The transverse-field Ising model on a 12-site fragment of the face-centred cubic lattice, at Γ = 1.5

With Pauli matrices on 12 sites, H = C − Γ Σ Xᵢ and C = Σ J ZᵢZⱼ over 17 bonds:
J = 1 on 1–2, 1–7, 2–7, 2–8, 3–5, 3–9, 4–5, 4–8, 4–9, 4–10, 5–9, 5–11, 6–11, 6–12, 8–9, 8–10, 11–12
Bound the lowest energy E₀.

Bounds are rounded outwards (lower ones down, upper ones up), and the values g(b) are rounded down before they are summed. Errors come from the printed bounds.

C is least, −9, in 18 configurations, such as {1,3,4,7,8,11} down, which frustrates 1–7, 4–8, 5–9, 6–12. So −9 − 12×1.5 = −27 ≤ E₀ ≤ −18, the energy with every X = 1. Give each site half of its bonds' energy, of size at most ½Σ|J|. Xᵢ anticommutes with that, so E₀ ≥ −6×√(1.5² + 1²) − 2×√(1.5² + 1.5²) − 4×√(1.5² + 2²) ≥ −25.060. That ignores frustration. Sharing out only 0.6C, and bounding the rest by C's minimum, E₀ ≥ −0.4×9 − 6×√(1.5² + 0.6²) − 2×√(1.5² + 0.9²) − 4×√(1.5² + 1.2²) ≥ −24.476.

No off-diagonal element is positive, so E₀ ≥ min Hψ/ψ over configurations, for any ψ > 0 (Barta). Take ψ = r^(C/2) with r = 0.771. If flipping site i raises C by 2bᵢ, then Hψ/ψ = Σ g(bᵢ) with g(b) = −b/2 − 1.5×0.771ᵇ, which is at least −2.531 at b = 4, −2.188 at 3, −1.892 at 2, −1.657 at 1, −1.5 at 0, −1.446 at −1, −1.524 at −2, −1.773 at −3, −2.245 at −4. The worst configuration at each value of C:
C | configurations | down spins of the worst | Hψ/ψ
−9 | 18 | {1,3,4,7,8,11} | 2g(3) + 6g(2) + 4g(0) ≥ −21.728
−7 | 180 | {2,3,4,9,10,11} | 2g(4) + 2g(3) + 8g(0) ≥ −21.438
−5 | 498 | {2,5,9,10} | g(3) + 6g(2) + 2g(0) + g(−1) + 2g(−2) ≥ −21.034
−3 | 714 | {1,3,4,7,8} | g(3) + 5g(2) + 3g(0) + 2g(−2) + g(−3) ≥ −20.969
−1 | 776 | {2,9,10} | g(4) + g(3) + 2g(2) + 4g(0) + 3g(−2) + g(−3) ≥ −20.848
1 | 722 | {1,6,7,8} | g(4) + g(3) + g(2) + 4g(0) + g(−1) + 3g(−2) + g(−4) ≥ −20.874
3 | 516 | {2,6,10} | g(3) + 2g(2) + 4g(0) + g(−1) + 2g(−2) + 2g(−4) ≥ −20.956
5 | 324 | {2,11} | 2g(3) + 4g(0) + 4g(−2) + 2g(−4) ≥ −20.962
7 | 194 | {2,6} | g(3) + g(2) + 3g(0) + g(−1) + 3g(−2) + 3g(−4) ≥ −21.333
9 | 88 | {1,6} | 2g(2) + 2g(0) + 2g(−1) + 2g(−2) + 4g(−4) ≥ −21.704
11 | 42 | {2} | g(3) + 2g(0) + 5g(−2) + g(−3) + 3g(−4) ≥ −21.316
13 | 18 | {1} | g(2) + g(0) + g(−1) + 4g(−2) + g(−3) + 4g(−4) ≥ −21.687
15 | 4 | {1,2,7} | g(−1) + 7g(−2) + g(−3) + 3g(−4) ≥ −20.622
17 | 2 | {} | 6g(−2) + 2g(−3) + 4g(−4) ≥ −21.67
So Barta's bound is E₀ ≥ −21.728.

The eigenvector certifies −20.18677 ≤ E₀ ≤ −20.18676. It has mean X ≈ 0.90, and weight ≈ 0.053 on the 18 minima of C. Optimized Barta and Rayleigh bounds, with sizes counted after symmetry, and errors from that upper end relative to the 2.18676 that it gains below −18:
  log ψ ∝ C (1 parameter): −21.722 (70%) and −20.125 (2.8%)
  a weight per bond (8 parameters): −21.134 (43%) and −20.144 (2.0%)
  + ZᵢZⱼ at distance 2 (15 parameters, 0.2 s): −20.501 (14%) and −20.1831 (0.17%)
  + all ZᵢZⱼ (26 parameters, 0.2 s): −20.387 (9.2%) and −20.1856 (0.053%)
  + any function of each bᵢ (31 parameters, 0.3 s): −20.264 (3.5%) and −20.18648 (0.013%)
Minimizing ⟨H⟩ subject only to ⟨O†O⟩ ≥ 0 needs no enumeration. It gives −20.358 (7.8%; 83 moments) with O spanned by 1 and single Paulis, −20.358 (7.8%; 184 moments) with bond ZZ too and −20.1899 (0.14%; 1113 moments, 1 s) with all bond strings.

The two simple lower bounds at other fields, each retuned, with wC shared out among the sites and the rest bounded by C's minimum:
Γ | w | anticommutation ≥ | r | Barta ≥ | E₀ ≤
0.25 | 0.1 | −11.58 | 0.502 | −10.45 | −9.87
1 | 0.4 | −19.32 | 0.709 | −16.73 | −15.01
3 | 1 | −40.11 | 0.8625 | −38.25 | −37.21
10 | 1 | −121.32 | 0.9528 | −120.79 | −120.40